Proving Temple's hypothesis for ¹Σg⁺, ³Σu⁺ and ¹Σu⁺ in Be₄¹⁴⁺ (line with spacings R, 2R/3 and R, R = 0.8 bohr)

Two electrons move in the continuum around fixed nuclei: Be(1), Be(2), Be(3) and Be(4) lie on a line in that order, with spacings R, 2R/3 and R, where R = 0.8. In atomic units Ĥ = h₁ + h₂ + 1/r₁₂, with h = −∇²/2 − 4/r_Be(1) − 4/r_Be(2) − 4/r_Be(3) − 4/r_Be(4). Energies omit the nuclear repulsion, 16/0.5333 + 2·16/0.8 + 2·16/1.3333 + 16/2.1333 ≈ 101.50. The point group is D∞h, of whose rotations about the z axis only multiples of 45° are used to sort the states. In each of the sectors ¹Σg⁺ (totally symmetric), ³Σu⁺ (transforming like z) and ¹Σu⁺, the levels are E₀ ≤ E₁ ≤ …, with each multiplet counted once. How much repulsion must a bound on E₁ keep for Temple's inequality to bound E₀?

Bounds are rounded outwards (lower ones and ρ down, upper ones up). Gaps and widths come from the printed numbers, and the gaps are rounded up.

For a normalized ψ of K symmetrized correlated Gaussians, λ = ⟨Ĥ⟩ is an upper bound and r = (Ĥ − λ)ψ is the residual. If λ < ρ ≤ E₁, then (Ĥ − E₀)(Ĥ − ρ) ≥ 0, which gives Temple's E₀ ≥ λ − ‖r‖²/(ρ − λ). Even with half its kinetic energy, h is certified to stay above −37. So with T the electrons' kinetic energy and any s > 0, Ĥ + c ≥ (T + s)/2 for c = 74 + s/2. Dividing the product by Ĥ + c discounts the residual's short wavelengths, and gives the weighted bound E₀ ≥ λ − μ(ρ + c)/(ρ − λ) for a certified μ ≥ 2⟨r|(T + s)⁻¹|r⟩. Both norms are rounded up far enough to cover the rounding of λ.

The states of h below −5.99 are counted by the eigenvalues above 1 of its Birman–Schwinger kernel. Expanding that in 2024 Sturmians, with a bound on the rest, shows that eigenvalue number 27 is at most 0.977, so there are only 26: 6×σg + 4×σu + 3×πu + 2×πg + δg + δu + φu. Gaussian orbitals |i⟩ approximate those, and πu + πg + 2×σg + σu more, marked °, allow for correlation. Bounds on their residuals prove h ≥ Σ eᵢ|i⟩⟨i| − 5.99(1 − P), where P projects on all 33. These are the main ones used below, with their radius about the centre of charge, their mean inverse distance from each kind of centre (which shows where they sit) and their e:

orbital | √⟨r²⟩ | ⟨1/r_Be(1)⟩ | ⟨1/r_Be(2)⟩ | e
1σg | 0.418 | 0.99 | 3.27 | −24.937
1σu | 0.741 | 1.46 | 2.28 | −20.036
2σg | 1.06 | 2.26 | 1.18 | −17.741
2σu | 0.978 | 1.99 | 1.88 | −16.058
4σg | 1.3 | 1.13 | 1.23 | −9.076
3σu | 1.3 | 0.95 | 0.98 | −8.894
4σu | 1.7 | 0.91 | 0.98 | −7.716
7σg° | 1.2 | 1.43 | 1.56 | −4.322
5σu° | 1.1 | 1.57 | 2.32 | −3.819

Without repulsion a configuration has its bare energy, the sum of its e. A state with an electron outside P is only known to lie above −24.937 − 5.99 = −30.927, a ceiling on every bound from these orbitals. Bazley's projection restores part of the repulsion: by Cauchy–Schwarz, 1/r₁₂ is at least the operator that is (Q r₁₂ Q)⁻¹ on a set Q of configurations and 0 elsewhere, so that replacement lowers every level. A bound is set either by an eigenvalue of the matrix inside Q or by something left outside. Q starts from the lowest two configurations. Each later step adds the lowest one outside if that holds the bound down, and otherwise the one that gains most at that step. The first few give a certificate: with their bare energies D on a diagonal and a rounded matrix M ≥ Q r₁₂ Q, completing squares in D + M⁻¹ − x leaves as many negative ones as there are eigenvalues below x. That is done with the exact M⁻¹ and shown rounded, without terms under 0.0005, and rounding M and x can leave it a little below the table's row for the same configurations. The conclusions use each table's last row, and not these short certificates. Each table also shows how far below λ the two bounds on E₀ fall with that ρ, rounded up.

¹Σg⁺ has 8·9/2 (σg⊗σg) + 5·6/2 (σu⊗σu) + 4·5/2 (πu⊗πu) + 3·4/2 (πg⊗πg) + 1·2/2 (δg⊗δg) + 1·2/2 (δu⊗δu) + 1·2/2 (φu⊗φu) = 70 configurations. With K = 256 (98 s), λ = −47.4962461, ‖r‖² = 1.56, s = 10, c = 79 and μ = 7.38×10⁻⁶.

added to Q | its bare energy | ρ set by | ρ | ρ − λ | Temple gap | weighted gap
nothing |  | 1σg 2σg | −42.68 | 4.8162461 | 0.324 | 0.0000557
(1σg)² | −24.937 − 24.937 = −49.874 | 1σg 2σg | −42.68 | 4.8162461 | 0.324 | 0.0000557
1σg 2σg | −24.937 − 17.741 = −42.678 | Q's matrix | −41.70 | 5.7962461 | 0.270 | 0.0000475
1σg 4σg | −24.937 − 9.076 = −34.013 | Q's matrix | −41.66 | 5.8362461 | 0.268 | 0.0000473
(1σu)² | −20.036 − 20.036 = −40.072 | Q's matrix | −41.63 | 5.8662461 | 0.266 | 0.0000471
1σu 2σu | −20.036 − 16.058 = −36.094 | Q's matrix | −41.62 | 5.8762461 | 0.266 | 0.0000470
1σg 7σg° | −24.937 − 4.322 = −29.259 | Q's matrix | −41.61 | 5.8862461 | 0.266 | 0.0000469
all 70 |  | Q's matrix | −41.56 | 5.9362461 | 0.263 | 0.0000466

Dropping the repulsion already gives ρ > λ. For the first three, with x = −41.659:

rows of M | rows of M⁻¹, to four decimals | diagonal of D + M⁻¹ − x
0.536  −0.132  −0.042 | 1.9396  0.2642  0.1135 | −6.2754
−0.132  1.061  −0.214 | 0.2642  1.0132  0.1874 | −0.0058
−0.042  −0.214  1.216 | 0.1135  0.1874  0.8593 | 8.5053

The quadratic form is about 8.505(v₃ + 0.013v₁ + 0.022v₂)² − 6.277(v₁ − 0.042v₂)² + 0.0010v₂². Outside Q nothing is below (1σu)² at −40.072, so E₁ ≥ −41.659.

³Σu⁺ has 8·5 (σg⊗σu) + 4·3 (πu⊗πg) + 1·1 (δg⊗δu) = 53 configurations. With K = 256 (90 s), λ = −43.686261, ‖r‖² = 1.91, s = 10, c = 79 and μ = 1.87×10⁻⁵.

added to Q | its bare energy | ρ set by | ρ | ρ − λ | Temple gap | weighted gap
nothing |  | 1σg 2σu | −41.00 | 2.686261 | 0.712 | 0.000265
1σg 1σu | −24.937 − 20.036 = −44.973 | 1σg 2σu | −41.00 | 2.686261 | 0.712 | 0.000265
1σg 2σu | −24.937 − 16.058 = −40.995 | Q's matrix | −39.92 | 3.766261 | 0.508 | 0.000195
1σg 4σu | −24.937 − 7.716 = −32.653 | Q's matrix | −39.90 | 3.786261 | 0.505 | 0.000194
1σg 5σu° | −24.937 − 3.819 = −28.756 | Q's matrix | −39.87 | 3.816261 | 0.501 | 0.000192
1σu 2σg | −20.036 − 17.741 = −37.777 | Q's matrix | −39.86 | 3.826261 | 0.500 | 0.000192
1σu 4σg | −20.036 − 9.076 = −29.112 | Q's matrix | −39.86 | 3.826261 | 0.500 | 0.000192
all 53 |  | Q's matrix | −39.82 | 3.866261 | 0.495 | 0.000190

Dropping the repulsion already gives ρ > λ. For the first three, with x = −39.893:

rows of M | rows of M⁻¹, to four decimals | diagonal of D + M⁻¹ − x
0.892  −0.206  0.002 | 1.1790  0.2512  0.0294 | −3.9010
−0.206  0.990  −0.198 | 0.2512  1.0891  0.1336 | −0.0129
0.002  −0.198  1.610 | 0.0294  0.1336  0.6375 | 7.8775

The quadratic form is about 7.878(v₃ + 0.004v₁ + 0.017v₂)² − 3.901(v₁ − 0.064v₂)² + 0.0009v₂². Outside Q nothing is below 1σu 2σg at −37.777, so E₁ ≥ −39.893.

¹Σu⁺ has 8·5 (σg⊗σu) + 4·3 (πu⊗πg) + 1·1 (δg⊗δu) = 53 configurations. With K = 256 (76 s), λ = −42.999860, ‖r‖² = 2.58, s = 10, c = 79 and μ = 2.58×10⁻⁵.

added to Q | its bare energy | ρ set by | ρ | ρ − λ | Temple gap | weighted gap
nothing |  | 1σg 2σu | −40.995 | 2.004860 | 1.29 | 0.000490
1σg 1σu | −24.937 − 20.036 = −44.973 | 1σg 2σu | −40.995 | 2.004860 | 1.29 | 0.000490
1σg 2σu | −24.937 − 16.058 = −40.995 | Q's matrix | −39.671 | 3.328860 | 0.776 | 0.000305
1σg 4σu | −24.937 − 7.716 = −32.653 | Q's matrix | −39.623 | 3.376860 | 0.765 | 0.000301
1σg 5σu° | −24.937 − 3.819 = −28.756 | Q's matrix | −39.567 | 3.432860 | 0.752 | 0.000297
1σu 2σg | −20.036 − 17.741 = −37.777 | Q's matrix | −39.525 | 3.474860 | 0.743 | 0.000294
1σg 3σu | −24.937 − 8.894 = −33.831 | Q's matrix | −39.507 | 3.492860 | 0.739 | 0.000292
all 53 |  | Q's matrix | −39.400 | 3.599860 | 0.717 | 0.000284

Dropping the repulsion already gives ρ > λ. For the first three, with x = −39.624:

rows of M | rows of M⁻¹, to four decimals | diagonal of D + M⁻¹ − x
0.647  −0.294  −0.013 | 1.8132  0.5848  0.0908 | −3.5358
−0.294  0.944  −0.209 | 0.5848  1.2794  0.1713 | −0.0916
−0.013  −0.209  1.605 | 0.0908  0.1713  0.6461 | 7.6171

The quadratic form is about 7.617(v₃ + 0.012v₁ + 0.022v₂)² − 3.537(v₁ − 0.165v₂)² + 0.0006v₂². Outside Q nothing is below 1σu 2σg at −37.777, so E₁ ≥ −39.624, against the table's −39.623.

Below, E₀ is enclosed by λ and the smallest gap. Separate Ritz calculations bound E₁ from above. The width of E₀'s enclosure is given relative to the ionization energy (the ion's ground energy, from a separate trial function, less this level's upper bound: −24.935 + 47.496 = 22.561 for ¹Σg⁺, −24.935 + 43.686 = 18.751 for ³Σu⁺, −24.935 + 42.999 = 18.064 for ¹Σu⁺).

sector | leading configurations of E₀ → E₁ (uncertified) | E₀ | width | E₁ | E₁ − E₀
¹Σg⁺ | (1σg)² (99%) → 1σg 2σg (98%) | [−47.4962927, −47.4962461] | 0.00021% | [−41.56, −41.487] | [5.936, 6.010]
³Σu⁺ | 1σg 1σu (99%) → 1σg 2σu (99%) | [−43.686451, −43.686261] | 0.0010% | [−39.82, −39.764] | [3.866, 3.923]
¹Σu⁺ | 1σg 1σu (94%) → 1σg 2σu (92%) | [−43.000144, −42.999860] | 0.0016% | [−39.4, −39.178] | [3.599, 3.823]

The lowest triplet is ³Σu⁺, as the same methods give ³Σg⁺ ≥ −41.677, ³Πu ≥ −37.299, ³Πg ≥ −34.759 and at least −32.933 in every other sector.